Sharing the kinetic energy among the terms of the potential 0.5√r + r^(3/2)

In the continuum in three dimensions, H = −∇² + V(r) (ħ = 1, mass ½), with V(r) = 0.5√r + r^(3/2). Bound the lowest level E for ℓ = 0, ℓ = 1 and ℓ = 3 by splitting H into two one-term problems. Errors, in brackets, are relative to the kinetic energy.

Bounds are rounded outwards (lower ones down, upper ones up), and the scaled levels ε are rounded down. Errors come from the printed numbers.

Give each term a share x of T = −∇². The lowest level of a sum is at least the sum of the lowest levels, which by scaling are 0.5^(4/5) x^(1/5) ε for 0.5√r and x^(3/7) ε for r^(3/2). Each ε is the level for coefficients of unit size. It depends on λ, where the centrifugal term is (λ² − ¼)/r². Validated node counts bound ε from below. The best shares make ⟨T⟩ equal in the pieces' own ground states. Next, λ²/r² can have its own shares y, so that a piece's kinetic part is proportional to x(−d²/dr² − 1/(4r²)) + yλ²/r², and its own λ is λ√(y/x). The best y make the pieces agree on ⟨1/r²⟩ too. Moments are uncertified, as is a piece's slack, which is its energy in the true state minus its lowest level. Errors are measured from the middle of the true level's interval.

For ℓ = 0, λ = 0.5, and the true level has 3.254812 < E < 3.254813, ⟨T⟩ ≈ 1.24 and ⟨1/r²⟩ ≈ 1.73. With ε = 1.83339 and 2.70809, equal shares give 0.917 + 2.012, or E ≥ 2.92 (27%), and ⟨T⟩ ≈ 0.367 and 1.72. Shares 0.109 and 0.891 give 0.67595 + 2.57740, or E ≥ 3.2533 (0.12%), with ⟨T⟩ ≈ 1.24 and 1.24, and ⟨1/r²⟩ ≈ 1.89 and 1.71. With both kinds of share:
term | x | y | own λ | ε | level | ⟨1/r²⟩ | share of slack
0.5√r | 0.098 | 0.129 | 0.57366 | 1.87383 | 0.676319 | 1.73 | 90%
r^(3/2) | 0.902 | 0.871 | 0.49133 | 2.69418 | 2.577682 | 1.73 | 10%
This sums to E ≥ 3.25400 (0.066%), so y removes 46% of the error. The radial function exp(−½(r/b)²) has ⟨H⟩ ≈ 1.5/b² + 0.518526√b + 1.278457b^(3/2). At b = 1.1 that is 1.23967 + 0.54383 + 1.47494, so E ≤ 3.2585 (0.30%). The radial function exp(−½(r/b)^1.9) has ⟨H⟩ ≈ 1.3713882/b² + 0.529125√b + 1.365545b^(3/2). At b = 1.05 that is 1.243890 + 0.542192 + 1.469231, so E ≤ 3.25532 (0.041%).

For ℓ = 1, λ = 1.5, and the true level has 4.900227 < E < 4.900228, ⟨T⟩ ≈ 1.92 and ⟨1/r²⟩ ≈ 0.525. With ε = 2.30049 and 4.25082, equal shares give 1.150 + 3.158, or E ≥ 4.30 (31%), and ⟨T⟩ ≈ 0.460 and 2.71. Shares 0.0841 and 0.9159 give 0.80530 + 4.09376, or E ≥ 4.8990 (0.064%), with ⟨T⟩ ≈ 1.92 and 1.92, and ⟨1/r²⟩ ≈ 0.554 and 0.523. With both kinds of share:
term | x | y | own λ | ε | level | ⟨1/r²⟩
0.5√r | 0.069 | 0.0934 | 1.7452 | 2.39547 | 0.806003 | 0.525
r^(3/2) | 0.931 | 0.9066 | 1.4802 | 4.22129 | 4.093906 | 0.526
This sums to E ≥ 4.89990 (0.017%), so y removes 73% of the error. The radial function r exp(−½(r/b)^1.9) has ⟨H⟩ ≈ 2.237005/b² + 0.621091√b + 2.08248b^(3/2). At b = 1.08 that is 1.917871 + 0.645457 + 2.337311, so E ≤ 4.90064 (0.021%).

For ℓ = 3, λ = 3.5, and the true level has 7.881852 < E < 7.881853, ⟨T⟩ ≈ 3.16 and ⟨1/r²⟩ ≈ 0.203. With ε = 2.95445 and 7.10007, equal shares give 1.477 + 5.275, or E ≥ 6.75 (36%), and ⟨T⟩ ≈ 0.591 and 4.52. Shares 0.0616 and 0.9384 give 0.971782 + 6.909218, or E ≥ 7.88100 (0.027%), with ⟨T⟩ ≈ 3.16 and 3.16, and ⟨1/r²⟩ ≈ 0.210 and 0.203. With both kinds of share:
term | x | y | own λ | ε | level | ⟨1/r²⟩
0.5√r | 0.048 | 0.0653 | 4.0823 | 3.1085 | 0.972692 | 0.203
r^(3/2) | 0.952 | 0.9347 | 3.4681 | 7.05625 | 6.909050 | 0.203
This sums to E ≥ 7.88174 (0.0036%), so y removes 87% of the error. The radial function r³ exp(−½(r/b)^1.9) has ⟨H⟩ ≈ 3.918959/b² + 0.737406√b + 3.3560236b^(3/2). At b = 1.11 that is 3.180715 + 0.776905 + 3.924727, so E ≤ 7.88235 (0.016%).